Ground-state bootstrap of two coupled Kerr oscillators with two-photon driving

Bosonic modes a and b have, with no cut-off on the number of quanta,
  H = a†²a² − 0.25(a†² + a²) + b†²b² − 0.25(b†² + b²) + 0.25(a†²b + b†a²).
Bound its lowest eigenvalue E₀ on both sides.

Bounds, including derived ones, are rounded outwards (lower ones down, upper ones up). Widths and growth factors come from the printed numbers, and keep two significant digits.

Means are taken in a ground state, averaged over a → −a and complex conjugation, so they are real. The equations of motion are
  [a, H] = 2a†a² + 0.5a†b − 0.5a†
  [b, H] = 2b†b² + 0.25a² − 0.5b†
Stationarity, ⟨[O, H]⟩ = 0, gives
  O = b: 2⟨b†b²⟩ + 0.25⟨a²⟩ − 0.5⟨b⟩ = 0
  O = a²: 4⟨a†a³⟩ + ⟨a†ab⟩ + 2⟨a²⟩ − ⟨a†a⟩ + 0.5⟨b⟩ − 0.5 = 0
  O = b²: 4⟨b†b³⟩ + 0.5⟨a²b⟩ + 2⟨b²⟩ − ⟨b†b⟩ − 0.5 = 0
  O = b†a²: 4⟨a†b†a³⟩ − 2⟨b†²a²b⟩ − 0.25⟨a†²a²⟩ + ⟨a†b†ab⟩ + 0.5⟨a²b⟩ + 2⟨b†a²⟩ − ⟨a†ab⟩ + 0.5⟨b†b⟩ − 0.5⟨b⟩ = 0
No operator lowers the ground energy, so ⟨O†[H, O]⟩ ≥ 0:
  O = a: −2⟨a†²a²⟩ − 0.5⟨b†a²⟩ + 0.5⟨a²⟩ ≥ 0
  O = a†: 2⟨a†²a²⟩ + 0.5⟨b†a²⟩ − 0.5⟨a²⟩ + 4⟨a†a⟩ ≥ 0
  O = b: −2⟨b†²b²⟩ − 0.25⟨b†a²⟩ + 0.5⟨b²⟩ ≥ 0
  O = b†: 2⟨b†²b²⟩ + 0.25⟨b†a²⟩ − 0.5⟨b²⟩ + 4⟨b†b⟩ ≥ 0
  O = a†a: −⟨b†a²⟩ + ⟨a²⟩ ≥ 0
  O = a†b: 2⟨a†²b†a²b⟩ − 2⟨a†b†²ab²⟩ − 0.25⟨a†b†a³⟩ + 0.5⟨b†²a²b⟩ − 0.5⟨b†a²b⟩ + 0.5⟨a†ab²⟩ + 4⟨a†b†ab⟩ − 2⟨b†²b²⟩ − 0.25⟨b†a²⟩ + 0.5⟨b²⟩ ≥ 0

For a short certificate, H equals −0.25 + v†Gv, where the positive pivots of G's Gaussian elimination show that it is a sum of squares:
  v = (b², a², b†b, b, b†, 1), G = [0.8965, 0, 0, 0.0501, 0, −0.2353; 0, 1, 0, 0.25, 0, −0.25; 0, 0, 0.1035, −0.07147, 0.02137, −0.1115; 0.0501, 0.25, −0.07147, 0.114995, −0.0147, 0.00158; 0, 0, 0.02137, −0.0147, 0.004505, −0.02295; −0.2353, −0.25, −0.1115, 0.00158, −0.02295, 0.245495], pivots ≈ 0.90, 1.0, 0.10, 3.4×10⁻⁴, 8.3×10⁻⁵, 9.4×10⁻⁴
So E₀ ≥ −0.25.

By themselves, squares O†O with O above degree 2 add nothing, since their leading terms can't cancel. They count in the rows that impose both ⟨O†O⟩ ≥ 0 and ⟨O†[H, O]⟩ ≥ 0. The table has the least and greatest ⟨H⟩ that the constraints allow, for all O up to a degree, from exactly checked semidefinite duals. The width between them is relative to 0.0348, the best upper bound's gain over the best coherent state, whose energy is about −0.2111.

constraints | free moments | lower | upper | width | seconds
squares only | 21 | −0.24642 | none | — | 0.02
both, degree 2 | 31 | −0.24642 | −0.0744 | 4.9 | 0.06
both, degree 3 | 69 | −0.2459268 | −0.1204 | 3.6 | 0.4
both, degree 4 | 127 | −0.2459213377 | −0.2449 | 0.029 | 5

A trial state with 30 oscillator states a mode gives E₀ ≤ −0.2459213376. With constraints left out at degree 4, and a looser tolerance that alone can cost up to 4×10⁻¹⁰, each bound's distance from the opposite end of the best interval, [−0.2459213377, −0.2459213376], grows by the factor in brackets:

restriction | lower | upper
O above degree 2 only annihilates | −0.24610 (×1.8×10⁶) | −0.1093 (×130)
O above degree 2 has at most one creation operator | −0.2459284 (×71000) | −0.2111 (×34)
no O above degree 2 mixes modes | −0.2459240 (×27000) | −0.2135 (×32)
⟨O†[H, O]⟩ ≥ 0 only to degree 3, stationarity kept | −0.2459213380 (×4.0) | −0.2420 (×3.8)
⟨O†O⟩ only to degree 3 | −0.2459245 (×32000) | −0.2280 (×18)

With ⟨H⟩ at most the trial state's energy, the constraints bound other means, beside uncertified values.

mean of | certified at degree 4 | an optimum with squares only
a†a | [1.06130, 1.06131] | 1.08
b†b | [0.73100, 0.73101] | 0.74
a†²a² | [0.18594, 0.18595] | 0.19
a†² + a² | [0.81554, 0.81555] | 0.82
a†b†ab | [0.75690, 0.75691] | 0.79

The best coherent state, rounded to a = −0.6 and b = −0.6, gives E₀ ≤ −0.2088. The ratio ⟨a†²a²⟩/⟨a†a⟩² is in [0.1650, 0.1651], so the number distribution is narrower than Poisson's. The covariance of a†a and b†b is negative, in [−0.01893, −0.01890].